First stop band for sound in a laminate of five layers

Longitudinal waves cross an infinite laminate of period 1, obeying −(p u′)′ = λ w u with λ = (2πν)². Its layers have thicknesses d = 0.2, 0.05, 0.15, 0.35 and 0.25, moduli p = 1, 2, 4, 50 and 2, and densities w = 1.5, 8, 2, 8 and 3. Bound the frequencies ν₁ and ν₂ at the edges of the first gap.

Bounds are rounded outwards (lower ones down, upper ones up). Percentages come from the printed numbers, and those after “at least” are rounded down.

The edges are the two lowest antiperiodic eigenvalues λⱼ = 1/xⱼ, and by Hadamard's theorem the period's transfer matrix has (2 + tr T)/4 = Π(1 − λxⱼ). A layer with r = d/p, m = wd and φ² = λrm multiplies (u, pu′) by [[cos φ, r sin φ/φ], [−λm sin φ/φ, cos φ]]. The running product T is a power series with exact rational coefficients, shown here cut short and rounded:

through layer | r | m | T₁₁ | T₁₂ | T₂₁ | T₂₂
1 | 0.2 | 0.3 | 1 − 0.03λ + 0.00015λ² | 0.2 − 0.002λ | −0.3λ + 0.003λ² | 1 − 0.03λ + 0.00015λ²
2 | 0.025 | 0.4 | 1 − 0.0425λ + 0.00039167λ² | 0.225 − 0.0037917λ | −0.7λ + 0.017167λ² | 1 − 0.115λ + 0.0012375λ²
3 | 0.0375 | 0.3 | 1 − 0.074375λ + 0.0013290λ² | 0.2625 − 0.0094401λ | −λ + 0.034417λ² | 1 − 0.188125λ + 0.0031537λ²
4 | 0.007 | 2.8 | 1 − 0.091175λ + 0.0023376λ² | 0.2695 − 0.013352λ | −3.8λ + 0.26161λ² | 1 − 0.932925λ + 0.033847λ²
5 | 0.125 | 0.75 | 1 − 0.61305λ + 0.047101λ² | 0.3945 − 0.14455λ | −4.55λ + 0.51984λ² | 1 − 1.1819λ + 0.091116λ²

The full, unrounded product has
(2 + tr T)/4 ≈ 1 − 0.44874375 λ + 0.03455435 λ² − 0.001010846 λ³ + 1.524031×10⁻⁵ λ⁴ − 1.398318×10⁻⁷ λ⁵ + …

The xⱼ are the Green's operator's eigenvalues, all positive, and Newton's identities give its traces sₙ = Σ xⱼⁿ:
s₁ = Σr Σm/4 = 0.3945×4.55/4 = 0.44874375
s₂ ≈ 0.44874375 s₁ − 0.03455435 × 2 ≈ 0.1322623
s₃ ≈ 0.44874375 s₂ − 0.03455435 s₁ + 0.001010846 × 3 ≈ 0.04687837
s₄ ≈ 0.44874375 s₃ − 0.03455435 s₂ + 0.001010846 s₁ − 1.524031×10⁻⁵ × 4 ≈ 0.01685879
s₅ ≈ 0.44874375 s₄ − 0.03455435 s₃ + 0.001010846 s₂ − 1.524031×10⁻⁵ s₁ + 1.398318×10⁻⁷ × 5 ≈ 0.006072982

Since x₁ ≤ s₁, ν₁ ≥ 0.237 (Lyapunov, Krein). The ratio sₙ/sₙ₋₁ bounds x₁ from below, being a weighted mean of the xⱼ. Likewise the roots of (s₃ − xs₂)(s₅ − xs₄) = (s₄ − xs₃)² are Ritz values, and bound x₁ and x₂ from below. From these s₂ to s₅, x² − 0.401045x + 0.0146797 ≈ 0, so x₁ ≥ 0.36030 and x₂ ≥ 0.0407. Each leaves less of s₅ for the other: x₁⁵ + x₂⁵ ≤ s₅, with x₂ ≤ x₁, gives x₁ ≤ 0.36032 and x₂ ≤ 0.0647. The exact traces confirm all four. Without rounding, in terms of ν = 1/(2π√x), and ending at other traces, against a true gap of about 0.4773 (uncertified, from the roots of 2 + tr T):

last trace | ν₁ | ν₂ | share of the gap proved
1 | ≥ 0.237 | ≥ 0.335 | none
2 | [0.263, 0.294] | ≥ 0.344 | 10.5%
3 | [0.2650, 0.2674] | ≥ 0.436 | 35.3%
4 | [0.26513, 0.26525] | [0.539, 1.002] | 57.4%
5 | [0.2651433, 0.2651468] | [0.641, 0.789] | 78.7%
6 | [0.2651437, 0.2651439] | [0.696, 0.756] | 90.3%
7 | [0.2651437, 0.2651438] | [0.723, 0.747] | 95.9%
8 | [0.2651437, 0.2651438] | [0.7353, 0.7439] | 98.5%
9 | [0.2651437, 0.2651438] | [0.7399, 0.7430] | 99.5%

Nine traces take 16 ms and forbid 0.2651438 < ν < 0.7399, a band 94% as wide as its central frequency. By their upper bounds, the two edges supply at least 80% and 10% of s₁, and 99% and 0.20% of s₃. The travel time is Σ√(rm) ≈ 0.245 + 0.100 + 0.106 + 0.140 + 0.306, so Bragg's condition gives ν ≈ 0.557, inside the gap.